Consistent marginals for the spin-(3/2, 1) XX bond-alternating chain

Each cell n ∈ ℤ has spins aₙ and bₙ of lengths 3/2 and 1 (ħ = 1), and

H = Σₙ [aˣₙbˣₙ + aʸₙbʸₙ + 0.25 (bˣₙaˣₙ₊₁ + bʸₙaʸₙ₊₁)].

Bound the ground-state energy per cell, e, by requiring a cluster's density matrix to look translation invariant.

Gaps and percentages come from the printed, rounded numbers.

On the consecutive sites a₁, b₁, a₂, sharing each term equally among its copies gives

K = aˣ₁bˣ₁ + aʸ₁bʸ₁ + (1/4) (bˣ₁aˣ₂ + bʸ₁aʸ₂),

whose translates add up to H. The lowest sectors of K begin at −2.21121 for total Sᶻ = 0 (10 states), −2.161 for ±1 (9) and −1.964 for ±2 (6). So e ≥ −2.2113 (bounds are verified and rounded outwards). Averaged over translations, the true state has the same reduced density matrix (marginal) on a₁ and a₂, and minimizing ⟨K⟩ under that condition raises the bound to −2.1959. To see what matters, each row below requires one more operator to have the same mean on all its copies in the cluster. Each was picked for its gain and simplicity, from up to 13 tried at that step.

operator | copies' means in the previous optimal density matrix | e ≥ | part of the full gain so far
(aᶻₙ)² | 0.63, 0.37 | −2.1959 | 100%

The multipliers of these conditions add terms that cancel between translates. Rounded, they give the certificate

K′ = aˣ₁bˣ₁ + aʸ₁bʸ₁ + 0.25 (bˣ₁aˣ₂ + bʸ₁aʸ₂) + 0.06 (aᶻ₁)² − 0.06 (aᶻ₂)².

The lowest sectors of K′ begin at −2.19684 for total Sᶻ = 0, −2.193 for ±1 and −2.042 for ±2. So e ≥ −2.1969. The last row's −2.1959 uses the multipliers before rounding, in a separate certificate.

On a₁…b₂, equal shares give −2.19162, and equal marginals on a₁b₁ and a₂b₂ give −2.18575.

operator | copies' means in the previous optimal density matrix | e ≥ | part of the full gain so far
(aᶻₙ)² | 0.57, 0.69 | −2.18685 | 81%
(bᶻₙ)² | 0.507, 0.476 | −2.18575 | 100%

Rounded, the multipliers of these conditions give

K″ = 0.5 (aˣ₁bˣ₁ + aʸ₁bʸ₁) + 0.5 (aˣ₂bˣ₂ + aʸ₂bʸ₂) + 0.25 (bˣ₁aˣ₂ + bʸ₁aʸ₂) − 0.1 (aᶻ₁)² + 0.1 (aᶻ₂)² + 0.1 (bᶻ₁)² − 0.1 (bᶻ₂)².

The lowest sectors of K″ begin at −2.186132 for total Sᶻ = 0, −2.130 for ±1 and −1.903 for ±2. So e ≥ −2.18614. The last row's −2.18575 uses the multipliers before rounding, in a separate certificate.

Matrix-product states of bond dimension χ give e ≤ −2.086 (χ = 2), −2.124 (χ = 4), −2.126 (χ = 8) and −2.127 (χ = 16 to 32). The best product state found has −1.875, so the correlation energy is about 0.252. The table's three lower bounds impose no condition, equal means for the terms of H, and equal marginals. The gap from the third to −2.127 is given relative to the correlation energy.

best cluster tried of each length | states | no condition | terms of H | marginals | gap | time
a₁b₁a₂ | 48 | −2.2113 | −2.2113 | −2.1959 | 27% | 0.07 s
a₁…b₂ | 144 | −2.19162 | −2.189 | −2.18575 | 23% | 0.1 s
a₁…a₃ | 576 | −2.165 | −2.158 | −2.154 | 11% | 0.8 s
a₁…b₃ | 1728 | −2.156 | −2.148 | −2.147 | 7.9% | 9 s

Hence −2.147 ≤ e ≤ −2.127. The lower bound comes from the marginals on a₁…b₃, by a separate certificate that is not printed. On a₁…b₃, operators outside H close 5% of the gap left at −2.148.

uncertified mean | optimum on 3 spins | on 6 | trial state
aˣₙbˣₙ + aʸₙbʸₙ | −1.820 | −1.807 | −1.805
bˣₙaˣₙ₊₁ + bʸₙaʸₙ₊₁ | −1.502 | −1.357 | −1.291
(aᶻₙ)² | 0.598 | 0.663 | 0.669

The optimum has entropy 1.01 bits on a₁b₁a₂ but 1.67 on a₁, a drop that no translation-invariant state can have. On a₁…b₃ the drop is 0.55 bits.

With coefficient g on O = bˣₙaˣₙ₊₁ + bʸₙaʸₙ₊₁, equal marginals within a₁…a₃ and freshly optimized trial states with χ ≤ 16 give:

g | e ≥ | e ≤ | product state | gap | ⟨O⟩ at the optimum | in the trial state
0.125 | −1.994 | −1.978 | −1.688 | 5.5% | −1.158 | −1.059
0.25 | −2.154 | −2.127 | −1.875 | 11% | −1.376 | −1.291
0.375 | −2.333 | −2.297 | −2.063 | 15% | −1.488 | −1.416
0.5 | −2.523 | −2.479 | −2.250 | 19% | −1.546 | −1.493
0.75 | −2.920 | −2.864 | −2.625 | 23% | −1.620 | −1.581